Temple's bound by hand for the lowest Pᵉ level of charges −1, −1, +4 with masses 4, 1, 20

Particles 1, 2 and 3 have charges −1, −1, +4 and masses 4, 1, 20, and move in continuous space. With ħ = 1,
H = p₁²/8 + p₂²/2 + p₃²/40 − 4/r₁ − 4/r₂ + 1/r₁₂,
where r₁ and r₂ are measured from particle 3 and p₃ = −p₁ − p₂.
The Pᵉ sector has L = 1 and even parity. It has no s orbitals, so its continuum starts at E∞ = −20/3, the 2p energy of the pair (1, 3), whose reduced mass is 10/3. Enclose its lowest level E₁ with a single exponential, relative to the binding energy B = E∞ − E₁.

Bounds are rounded outwards (lower ones down, upper ones up). Gaps and the final percentages come from the printed numbers.

Removing the recoil. Particle 3's kinetic energy and a share of particle 1's attraction form a hydrogenic problem, with no s wave in this sector, so p₃²/40 − 0.667/r₁ ≥ −20 × 0.667²/8. That leaves an atom with a fixed centre:
H ≥ H′ = p₁²/8 + p₂²/2 − 3.333/r₁ − 4/r₂ + 1/r₁₂ − 1.112222…

The next level. Removing the positive term 1/r₁₂ lowers the first levels to −8.66666… (2p2p), −7.55555… (2p3p) and −7.16666… (2p4p). On 2p2p and 2p3p, r₁₂ has the matrix D ≈ [1.3143, −0.42739; −0.42739, 3.1541], and by Cauchy–Schwarz 1/r₁₂ is at least the operator that is D⁻¹ on them and 0 elsewhere (Bazley's projection). Adding D⁻¹ to their energies gives [−7.87073, 0.10785; 0.10785, −7.22389], with eigenvalues −7.8882 and −7.2064. 2p4p and the higher states stay put, so, rounding down, E₂ ≥ −7.207. With no level in between, (H − E₁)(H + 7.207) ≥ 0, which is Temple's E₁ ≥ ⟨H⟩ − σ²/(−7.207 − ⟨H⟩) for a state with ⟨H⟩ < −7.207 and variance σ².

An uncorrelated function. Take φ = A exp(−6.67r₁ − 1.5r₂), with wⱼ = xⱼ + iyⱼ, A = w₁z₂ − z₁w₂ and θᵢ the angle at particle i:
Hφ/φ = −7.854585 + 0.002/r₁ − 0.85/r₂ + 1/r₁₂ − 0.50025 cos θ₃.
Here ⟨1/r₁⟩ = 3.335, ⟨1/r₂⟩ = 0.75, ⟨1/r₁₂⟩ ≈ 0.71784 and ⟨cos θ₃⟩ = 0, so ⟨H⟩ ≈ −7.85459 + 0.00667 − 0.63750 + 0.71784 = −7.76758, which rounds up to −7.7675. Also ⟨1/r₁₂²⟩ ≈ 0.66891, ⟨1/r₁²⟩ ≈ 14.830, ⟨1/(r₁r₁₂)⟩ ≈ 2.4272, ⟨1/r₂²⟩ = 0.75, ⟨1/(r₂r₁₂)⟩ ≈ 0.68628, ⟨cos² θ₃⟩ = 0.2 and ⟨cos θ₃/r₁₂⟩ ≈ 0.044349. The covariances of 1/r₁, 1/r₂, 1/r₁₂ and cos θ₃ are
[3.708, 0, 0.03320, 0; 0, 0.1875, 0.1479, 0; 0.03320, 0.1479, 0.1536, 0.04435; 0, 0, 0.04435, 0.2000].
Weighted by the coefficients in Hφ/φ, the diagonal gives 0.00001 + 0.1355 + 0.1536 + 0.0501 and the cross terms −0.2957, so σ² ≈ 0.0435. Subtracting 0.0435/0.5605 gives −7.8452 ≤ E₁ ≤ −7.7675.

A correlated function. Take φ = A exp(−6.67r₁ − 1.4r₂ − 0.05r₁₂):
Hφ/φ ≈ −7.703898 + 0.002/r₁ − 1.06/r₂ + 1.125/r₁₂ − 0.083375 cos θ₁ − 0.07 cos θ₂ − 0.4669 cos θ₃.
Here ⟨1/r₁⟩ ≈ 3.34004, ⟨1/r₂⟩ ≈ 0.723991, ⟨1/r₁₂⟩ ≈ 0.696748, ⟨cos θ₁⟩ ≈ 0.201424, ⟨cos θ₂⟩ ≈ 0.959640 and ⟨cos θ₃⟩ ≈ 0.00719371, so ⟨H⟩ ≈ −7.703898 + 0.006680 − 0.767430 + 0.783842 − 0.016794 − 0.067175 − 0.003359 = −7.768134, which rounds up to −7.7681. The covariances of 1/r₁, 1/r₂, 1/r₁₂, cos θ₁, cos θ₂ and cos θ₃ are
[3.7143, 0.0010489, 0.029368, −0.12868, 0.041954, −0.0045955; 0.0010489, 0.17408, 0.13992, 0.041954, −0.019349, −1.4504e-4; 0.029368, 0.13992, 0.14599, −0.0035597, −0.016959, 0.041954; −0.12868, 0.041954, −0.0035597, 0.19342, −0.0050853, −0.18382; 0.041954, −0.019349, −0.016959, −0.0050853, 0.0055947, −0.0058017; −0.0045955, −1.4504e-4, 0.041954, −0.18382, −0.0058017, 0.20021].
Weighted by the coefficients in Hφ/φ, the diagonal gives 0.000015 + 0.195596 + 0.184769 + 0.001345 + 0.000027 + 0.043645 and the cross terms −0.384626, so σ² ≈ 0.04077. Subtracting 0.04077/0.5611 gives −7.8408 ≤ E₁ ≤ −7.7681.

For scale, a separate calculation with 91 Hylleraas terms gives −7.772054 ≤ E₁ ≤ −7.772038, whose upper end gives B ≈ 1.11. These are several choices of exp(−αr₁ − βr₂ + γr₁₂), some tuned on a coarse grid:
choice | α, β, γ | E₁ ≤ | σ² | E₁ ≥ | gap/B
hydrogenic | 20/3, 1.9047…, 0 | −7.6805 | 0.226 | −8.158 | 0.43
tuned for ⟨H⟩ at γ = 0 | 6.67, 1.5, 0 | −7.7675 | 0.0435 | −7.8452 | 0.070
tuned for Temple at γ = 0 | 6.67, 1.5, 0 | −7.7675 | 0.0435 | −7.8452 | 0.070
tuned for ⟨H⟩ | 6.67, 1.4, −0.1 | −7.7687 | 0.0441 | −7.8473 | 0.071
tuned for Temple | 6.67, 1.4, −0.05 | −7.7681 | 0.04077 | −7.8408 | 0.065
exact cusps | 20/3, 1.9047…, 0.4 | −7.7242 | 0.3165 | −8.337 | 0.55

One more term, ψ = (1 + t f) A exp(−6.67r₁ − 1.4r₂ − 0.05r₁₂), with t chosen for the lower bound:
f | t | E₁ ≤ | σ² | E₁ ≥ | gap/B
r₁₂² | −0.014 | −7.7687 | 0.0374 | −7.8353 | 0.060
r₁r₂ cos θ₃ | 0.046 | −7.7692 | 0.03284 | −7.8277 | 0.053
r₂² | 0.069 | −7.7413 | 0.0481 | −7.8314 | 0.081
The table leaves out f = r₁₂, (r₁ − r₂)², r₁r₂, r₁, r₂ and (r₁₂ − r₂), each of which removes under 3% of the lower bound's error. For f = r₁r₂ cos θ₃, in Lehmann's form, E₁ ≥ −7.207 + ‖(H + 7.207)ψ‖²/⟨ψ|H + 7.207|ψ⟩ ≈ −7.207 − (0.3556 − 0.2819t + 3.098t²)/(0.5611 + 0.05929t − 0.5591t²), which at t = 0.046 is at least −7.8277.

Measured from −7.772038, that function's upper bound is 0.26% of B higher and its lower bound 5.0% lower, against 81% without repulsion. Bazley's small matrix itself gives E₁ ≥ −7.889, which is 11% lower.